Temple–Kato bounds from the top down for a well between two plateaus

(a) A particle on the line has H = −d²/dx² + V with V = 8 tanh⁴x − (1/4) tanh³x (ħ²/2m = 1). E₀ < E₁ < … are its levels. Starting from a crude lower bound on E₂, enclose E₁ and then E₀.
(b) As in (a), with V = 12 tanh⁴x − (1/4) tanh³x.

Bounds are rounded outwards (lower ones down, upper ones up), and energy variances are rounded up. Gaps and percentages come from the rounded numbers as printed.

(a) Put t = tanh x ∈ (−1, 1), so that t′ = 1 − t² and V = 8t⁴ − t³/4, which tends to 33/4 on the left and 31/4 on the right.

Let E₂ mean the edge of the continuum if there is no third level. The Rosen–Morse potential V₀ = 12t² − 3t/10 has levels eₙ = 12 − (3 − n)² − (9/400)/(3 − n)² while 3 − n > √15/10, and a continuum from 117/10. Since
  V − V₀ + 37/8 = 8t⁴ − t³/4 − 12t² + 3t/10 + 37/8 = 8(t² − t/64 − 3/4)² + (t + 1)(293/2560 − t/512) + 27/2560 ≥ 0
min–max gives E₂ ≥ 4391/400 − 37/8 = 2541/400 > 19/3.

Write η for a state's mean energy and σ² for its variance. For χ = tφ with φ = (sech x)^(3/2), (H − 5)χ = (8t⁵ − t⁴/4 − 35t³/4 + 3t/2)φ. Averaging over the normalized φ², (n + 3)⟨tⁿ⁺¹⟩ = n⟨tⁿ⁻¹⟩, so ⟨t²⟩ = 1/4, ⟨t⁴⟩ = 1/8, ⟨t⁵⟩ = 0, ⟨t⁶⟩ = 5/64, ⟨t⁷⟩ = 0, ⟨t⁸⟩ = 7/128, ⟨t⁹⟩ = 0 and ⟨t¹⁰⟩ = 21/512. Then
  ‖χ‖² = ⟨t²⟩ = 1/4
  (χ, (H − 5)χ) = ⟨8t⁶ − t⁵/4 − 35t⁴/4 + 3t²/2⟩ = 5/8 − 35/32 + 3/8 = −3/32
  ‖(H − 5)χ‖² = ⟨64t¹⁰ − 4t⁹ − 2239t⁸/16 + 35t⁷/8 + 1609t⁶/16 − 3t⁵/4 − 105t⁴/4 + 9t²/4⟩ = 21/8 − 15673/2048 + 8045/1024 − 105/32 + 9/16 = 225/2048
so η₁ = 5 + (−3/32)/(1/4) = 37/8 and σ₁² = (225/2048)/(1/4) − (3/8)² = 153/512. As (H − E₁)(H − 19/3) ≥ 0, E₁ ≥ 37/8 − (153/512)/(19/3 − 37/8) = 11677/2624 > 4.450.

Now E₁ ≥ 13/3 serves in Temple's inequality for the lowest level. For ψ = φ = sech²x, (H − 2)ψ = (8t⁴ − t³/4 − 6t²)φ. Averaging over the normalized φ², (n + 4)⟨tⁿ⁺¹⟩ = n⟨tⁿ⁻¹⟩, so ⟨t²⟩ = 1/5, ⟨t³⟩ = 0, ⟨t⁴⟩ = 3/35, ⟨t⁵⟩ = 0, ⟨t⁶⟩ = 1/21, ⟨t⁷⟩ = 0 and ⟨t⁸⟩ = 1/33. Then
  (ψ, (H − 2)ψ) = ⟨8t⁴ − t³/4 − 6t²⟩ = 24/35 − 6/5 = −18/35
  ‖(H − 2)ψ‖² = ⟨64t⁸ − 4t⁷ − 1535t⁶/16 + 3t⁵ + 36t⁴⟩ = 64/33 − 1535/336 + 108/35 = 2813/6160
so η = 2 − 18/35 = 52/35 and σ² = 2813/6160 − (18/35)² < 0.193. Thus E₀ ≥ 52/35 − 0.193/(13/3 − 52/35) > 1.417.

Since E₀ ≤ 52/35, also (H − 52/35)(H − E₁) ≥ 0, and χ gives Kato's E₁ ≤ 37/8 + (153/512)/(37/8 − 52/35) = 88513/18752 < 4.721.

So 1.417 ≤ E₀ ≤ 1.486, a gap of 4.7% of the zero-point energy. Numerically (uncertified) E₀ ≈ 1.4716. On the same scale the lower bound misses it by 3.7%, and the upper by 0.98%. The interval 4.450 ≤ E₁ ≤ 4.721, around the numerical 4.6001, is 8.7% of the numerical spacing.

(b) Put t = tanh x ∈ (−1, 1), so that t′ = 1 − t² and V = 12t⁴ − t³/4, which tends to 49/4 on the left and 47/4 on the right.

The Rosen–Morse potential V₀ = 63t²/4 has levels eₙ = 63/4 − (7/2 − n)² while 7/2 − n > 0, and a continuum from 63/4. Since
  V − V₀ + 43/8 = 12t⁴ − t³/4 − 63t²/4 + 43/8 = 12(t² − t/96 − 2/3)² + (1/6)(t − 1/2)² + 21t²/256 ≥ 0
min–max gives E₂ ≥ 27/2 − 43/8 = 65/8.

For χ = tφ with φ = sech²x, (H − 6)χ = (12t⁵ − t⁴/4 − 12t³ + 2t)φ. Averaging over the normalized φ², (n + 4)⟨tⁿ⁺¹⟩ = n⟨tⁿ⁻¹⟩, so ⟨t²⟩ = 1/5, ⟨t⁴⟩ = 3/35, ⟨t⁵⟩ = 0, ⟨t⁶⟩ = 1/21, ⟨t⁷⟩ = 0, ⟨t⁸⟩ = 1/33, ⟨t⁹⟩ = 0 and ⟨t¹⁰⟩ = 3/143. Then
  ‖χ‖² = ⟨t²⟩ = 1/5
  (χ, (H − 6)χ) = ⟨12t⁶ − t⁵/4 − 12t⁴ + 2t²⟩ = 4/7 − 36/35 + 2/5 = −2/35
  ‖(H − 6)χ‖² = ⟨144t¹⁰ − 6t⁹ − 4607t⁸/16 + 6t⁷ + 192t⁶ − t⁵ − 48t⁴ + 4t²⟩ = 432/143 − 4607/528 + 64/7 − 144/35 + 4/5 = 29831/240240
so η₁ = 6 + (−2/35)/(1/5) = 40/7 and σ₁² = (29831/240240)/(1/5) − (2/7)² < 0.54. As (H − E₁)(H − 65/8) ≥ 0, E₁ ≥ 40/7 − 0.54/(65/8 − 40/7) = 4804/875 > 5.490.

Now E₁ ≥ 27/5 serves in Temple's inequality for the lowest level. For ψ = φ = (sech x)^(5/2), (H − 5/2)ψ = (12t⁴ − t³/4 − 35t²/4)φ. Averaging over the normalized φ², (n + 5)⟨tⁿ⁺¹⟩ = n⟨tⁿ⁻¹⟩, so ⟨t²⟩ = 1/6, ⟨t³⟩ = 0, ⟨t⁴⟩ = 1/16, ⟨t⁵⟩ = 0, ⟨t⁶⟩ = 1/32, ⟨t⁷⟩ = 0 and ⟨t⁸⟩ = 7/384. Then
  (ψ, (H − 5/2)ψ) = ⟨12t⁴ − t³/4 − 35t²/4⟩ = 3/4 − 35/24 = −17/24
  ‖(H − 5/2)ψ‖² = ⟨144t⁸ − 6t⁷ − 3359t⁶/16 + 35t⁵/8 + 1225t⁴/16⟩ = 21/8 − 3359/512 + 1225/256 = 435/512
so η = 5/2 − 17/24 = 43/24 and σ² = 435/512 − (17/24)² = 1603/4608. Thus E₀ ≥ 43/24 − (1603/4608)/(27/5 − 43/24) = 46979/27712 > 1.695.

Since E₀ ≤ 43/24, also (H − 43/24)(H − E₁) ≥ 0, and χ gives Kato's E₁ ≤ 40/7 + 0.54/(40/7 − 43/24) < 5.852.

So 1.695 ≤ E₀ ≤ 1.792, a gap of 5.5% of the zero-point energy. Numerically (uncertified) E₀ ≈ 1.7705. On the same scale the lower bound misses it by 4.3%, and the upper by 1.2%. The interval 5.490 ≤ E₁ ≤ 5.852, around the numerical 5.6812, is 9.3% of the numerical spacing.